Charge transfer with three strictly correlated electrons on 7 sites of a simple cubic lattice

A finite lattice model has three electrons, at most one per site. The sites are A (0,0,0), B (1,0,0), C (1,1,0), D (4,0,0), E (3,0,1), F (4,0,1), G (5,0,1). The softened Coulomb pair energy 500/√(r² + 9) is rounded to w = 158, 151, 139, 134, 129, 118, 115, 112, 100, 98, 96, 85 at squared distances r² = 1, 2, 4, 5, 6, 9, 10, 11, 16, 17, 18, 26. For 0 ≤ x ≤ 0.7 the mean occupations are ρ = A x, B 0.05 + x, C 0.7 − x, D 0.85 − x, E 0.4, F 0.75 − x, G 0.25 + x. A plan is a mixture of configurations (lists of occupied sites) with these means, and V(x) is the least mean repulsion of any plan.

The pair energies are
    B   C   D   E   F   G
A 158 151 100 115  98  85
B     158 118 134 115  98
C         115 129 112  96
D             151 158 151
E                 158 139
F                     158

Lower bounds. For a potential u on the sites, let c be the least of repulsion minus summed u over the 35 configurations. Averaging over a plan gives V(x) ≥ c + Σ u_i ρ_i(x), a line of slope u_A + u_B + u_G − u_C − u_D − u_F. Each u below is optimal at the stated x, and a configuration that attains c is in brackets.
1. At x = 0, u = (0, 35, 29, 106, 111, 112, 86) has c = 356 − 218 = 138 (ADF) and Σuρ = 262.05 − 126x, so V ≥ 400.05 − 126x.
2. At x = 0.7, u = (0, 32, 11, 26, 30, 30, 9) has c = 341 − 41 = 300 (ABG) and Σuρ = 68.15 − 26x, so V ≥ 368.15 − 26x.
3. Lines 1 and 2 cross at x ≈ 0.32, where u = (0, 35, 28, 43, 47, 47, 23) has c = 356 − 90 = 266 (ADF) and Σuρ = 117.7 − 60x, so V ≥ 383.7 − 60x.
4. Lines 1 and 3 cross at x ≈ 0.25, where u = (0, 35, 29, 106, 109, 110, 86) has c = 356 − 216 = 140 (ADF) and Σuρ = 259.75 − 124x, so V ≥ 399.75 − 124x.
5. Lines 2 and 3 cross at x ≈ 0.46, where u = (0, 32, 25, 40, 44, 44, 23) has c = 356 − 84 = 272 (ADF) and Σuρ = 109.45 − 54x, so V ≥ 381.45 − 54x.
6. Lines 3 and 4 cross at x ≈ 0.25, where u = (0, 35, 29, 44, 47, 48, 24) has c = 356 − 92 = 264 (ADF) and Σuρ = 120.25 − 62x, so V ≥ 384.25 − 62x.

Upper bounds. At both ends, and wherever the highest line changes, a plan attains it:
x = 0: 0.55 CDF + 0.15 CEG + 0.15 DEF + 0.1 DEG + 0.05 BDF costs 0.55·385 + 0.15·364 + 0.15·467 + 0.1·441 + 0.05·391 = 400.05.
Lines 1 and 4, x = 0.3/2 = 0.15: 0.3 CEG + 0.25 CDF + 0.2 BDF + 0.15 ADF + 0.1 DEG costs 0.3·364 + 0.25·385 + 0.2·391 + 0.15·356 + 0.1·441 = 381.15.
Lines 4 and 6, x = 15.5/62 = 0.25: 0.4 CEG + 0.25 ADF + 0.2 BDF + 0.1 BDG + 0.05 CDF costs 0.4·364 + 0.25·356 + 0.2·391 + 0.1·367 + 0.05·385 = 368.75.
Lines 6 and 3, x = 0.55/2 = 0.275: 0.4 CEG + 0.275 ADF + 0.2 BDF + 0.1 BDG + 0.025 BCG costs 0.4·364 + 0.275·356 + 0.2·391 + 0.1·367 + 0.025·352 = 367.2.
Lines 3 and 5, x = 2.25/6 = 0.375: 0.375 ADF + 0.2 BEG + 0.2 CEG + 0.125 BCG + 0.1 BDG costs 0.375·356 + 0.2·371 + 0.2·364 + 0.125·352 + 0.1·367 = 361.2.
Lines 5 and 2, x = 13.3/28 = 0.475: 0.275 ADF + 0.225 BCG + 0.2 AEG + 0.2 BEG + 0.1 BDG costs 0.275·356 + 0.225·352 + 0.2·339 + 0.2·371 + 0.1·367 = 355.8.
x = 0.7: 0.45 ABG + 0.2 AEG + 0.2 BEG + 0.1 BDG + 0.05 ADF costs 0.45·341 + 0.2·339 + 0.2·371 + 0.1·367 + 0.05·356 = 349.95.
Mixing neighbouring plans attains it in between, so V is exact throughout. Its greatest sag below its end-to-end chord is 13.41, and relative to that the largest gap was 35% with 2 lines, 3.7% with 3 or 4 and 0.36% with 5.

At a kink two potentials are optimal, so their difference stops a combination of counts n from fluctuating:
x | slope | in every optimal plan
0.15 | −126 → −124 | n(EF) = 1
0.25 | −124 → −62 | n(ABC) = 1
0.275 | −62 → −60 | n(ABE) = 1
0.375 | −60 → −54 | n(AG) = 1
0.475 | −54 → −26 | n(AB) = 1
For any bias b between −124 and −62, V(x) − bx is least at x = 0.25.